33 particles with the Yukawa repulsion exp(−2r)/r in a periodic 3D cell

33 identical classical particles lie in a periodic cell of volume 33, which is a cube. They and their images interact by v(r) = exp(−2r)/r. Enclose e₀, the least value of the energy per particle e.

Bounds are rounded outwards (lower ones down, upper ones up). Gaps come from the printed bounds.

The edges are 3.208, 3.208, 3.208, and the wave exp(2πik·x) with indices (n₁ n₂ n₃) has k² = q/10.288, where q = n₁² + n₂² + n₃². Take Ewald's split v = s + w with s = ∫ exp(−τr²) exp(−1/τ) dτ/√(πτ) over τ > π, and let a hat denote the Fourier transform. Then e = b + ½ Σ s(r) + ½ Σ m ŵ(k). The first sum is over a particle's partners and images, averaged over particles, and the second over k ≠ 0, with m = |Σ exp(2πik·x)|²/1089. The constant is b = [ŵ(0) − w(0)]/2 = 0.84012. Both sums are nonnegative, so e₀ ≥ 0.8401.

A Bravais lattice fits if its reciprocal basis has integer indices with determinant ±33. The best found are:
basis | q | first three r (partners) | ½ Σ s | ½ Σ m ŵ | e, at most
(3 1 0) (2 −1 −3) (2 −3 0) | 10, 14, 13 | 1.042 (2), 1.069 (2), 1.091 (2) | 0.0223 | 0.0221 | 0.8846
(1 3 0) (1 −1 −3) (3 −2 0) | 10, 11, 13 | 1.001 (2), 1.056 (2), 1.069 (2) | 0.0247 | 0.0242 | 0.8891
(1 −3 0) (1 −1 −3) (3 2 0) | 10, 11, 13 | 0.942 (2), 1.069 (2), 1.158 (2) | 0.0267 | 0.0249 | 0.8918
(1 0 3) (1 −3 0) (3 2 0) | 10, 10, 13 | 0.967 (2), 1.069 (4), 1.206 (4) | 0.0265 | 0.0261 | 0.8928
The best of 304 numerical descents is lower by 0.0012. A particle's nearest partners average 9.39 at 1.04–1.17, 0.12 at 1.20, 2.06 at 1.21–1.26, 0.12 at 1.28, 0.12 at 1.31 and 0.12 at 1.32, and its verified energy gives e₀ ≤ 0.8834.

Following Delsarte and Yudin, move a function g(x) = Σ g_k cos(2πk·x)/33 from the first sum to the second. Both stay nonnegative if g lies below s summed over images and g_k ≥ −ŵ(k), and the bound rises by [g₀ − g(0)]/2. Linear programs find g, and Taylor bounds on boxes prove the inequality. Gaps are relative to the 0.0433 between b and the upper bound. Unused waves have g_k = 0, so their ½ Σ m ŵ is dropped, which is listed for the best trial on the same scale. The relaxed (dual) optimum can give an unused wave an impossible m ≤ −0.002, and the first with k² < 5.5 is named.
q up to | waves | lower bound | gap | dropped | violated | seconds
3 | 26 | 0.8424 | 95% | 49% | m(2 0 0) = −0.77 | 0.1
6 | 80 | 0.8559 | 64% | 49% | m(2 2 0) = −0.15 | 0.4
12 | 178 | 0.8589 | 57% | 31% | m(4 1 1) = −0.092 | 0.4
25 | 514 | 0.8780 | 12% | 0.11% | m(4 3 1) = −0.065 | 1.1
37 | 948 | 0.8783 | 12% | under 0.1% | m(5 4 1) = −0.053 | 2.9
50 | 1502 | 0.8784 | 12% | under 0.1% | m(7 1 1) = −0.038 | 2.9
So 0.8784 ≤ e₀ ≤ 0.8834.

Some waves of the best certificate, with m averaged over those related by symmetry (uncertified; 0 means zero within the solvers' tolerance):
indices | number | q | k | ŵ | ŵ + g_k | m, relaxed | m, trial
(1 0 0) | 6 | 1 | 0.312 | 0.859 | 0.867 | 0 | 6×10⁻⁶
(1 1 0) | 12 | 2 | 0.441 | 0.425 | 0.422 | 0 | 5×10⁻⁵
(1 1 1) | 8 | 3 | 0.540 | 0.236 | 0.226 | 0 | 3×10⁻⁶
(2 0 0) | 6 | 4 | 0.624 | 0.139 | 0.126 | 0 | 1×10⁻⁶
(2 1 0) | 24 | 5 | 0.697 | 0.0856 | 0.0704 | 0 | 8×10⁻⁵
(2 1 1) | 24 | 6 | 0.764 | 0.0541 | 0.0391 | 0 | 0.0001
(2 2 0) | 12 | 8 | 0.882 | 0.0229 | 0.0103 | 0 | 7×10⁻⁵
(2 2 1) | 24 | 9 | 0.935 | 0.0152 | 0.00505 | 0 | 0.0092
(3 0 0) | 6 | 9 | 0.935 | 0.0152 | 0.00457 | 0 | 0.0059
(3 1 0) | 24 | 10 | 0.986 | 0.0102 | 0.0015 | 0 | 0.035
(3 1 1) | 24 | 11 | 1.034 | 0.00688 | 0 | 0.029 | 0.019
(2 2 2) | 8 | 12 | 1.080 | 0.00468 | 0.00023 | 0 | 0.0041
(3 2 0) | 24 | 13 | 1.124 | 0.00320 | 0 | 0.27 | 0.19
(3 2 1) | 48 | 14 | 1.167 | 0.00220 | 0 | 0.10 | 0.097
(4 0 0) | 6 | 16 | 1.247 | 0.00106 | 0 | 0.24 | 1×10⁻⁵
(3 2 2) | 24 | 17 | 1.285 | 0.000735 | 0.00043 | 0 | 0.0083
(4 1 0) | 24 | 17 | 1.285 | 0.000735 | 0.00026 | 0 | 0.052
(3 3 0) | 12 | 18 | 1.323 | 0.000513 | 0.00099 | 0 | 0.0014
(4 1 1) | 24 | 18 | 1.323 | 0.000513 | 0.00042 | 0 | 0.012
Over all waves, and from unrounded values, the trial's ½ Σ (ŵ + g_k) m is 49% of the gap, with 13% from (3 1 0), and its pairs' s − g is the rest.

The infinite fcc crystal has e = 0.8802. That lies within the enclosure, so no frustration is proved.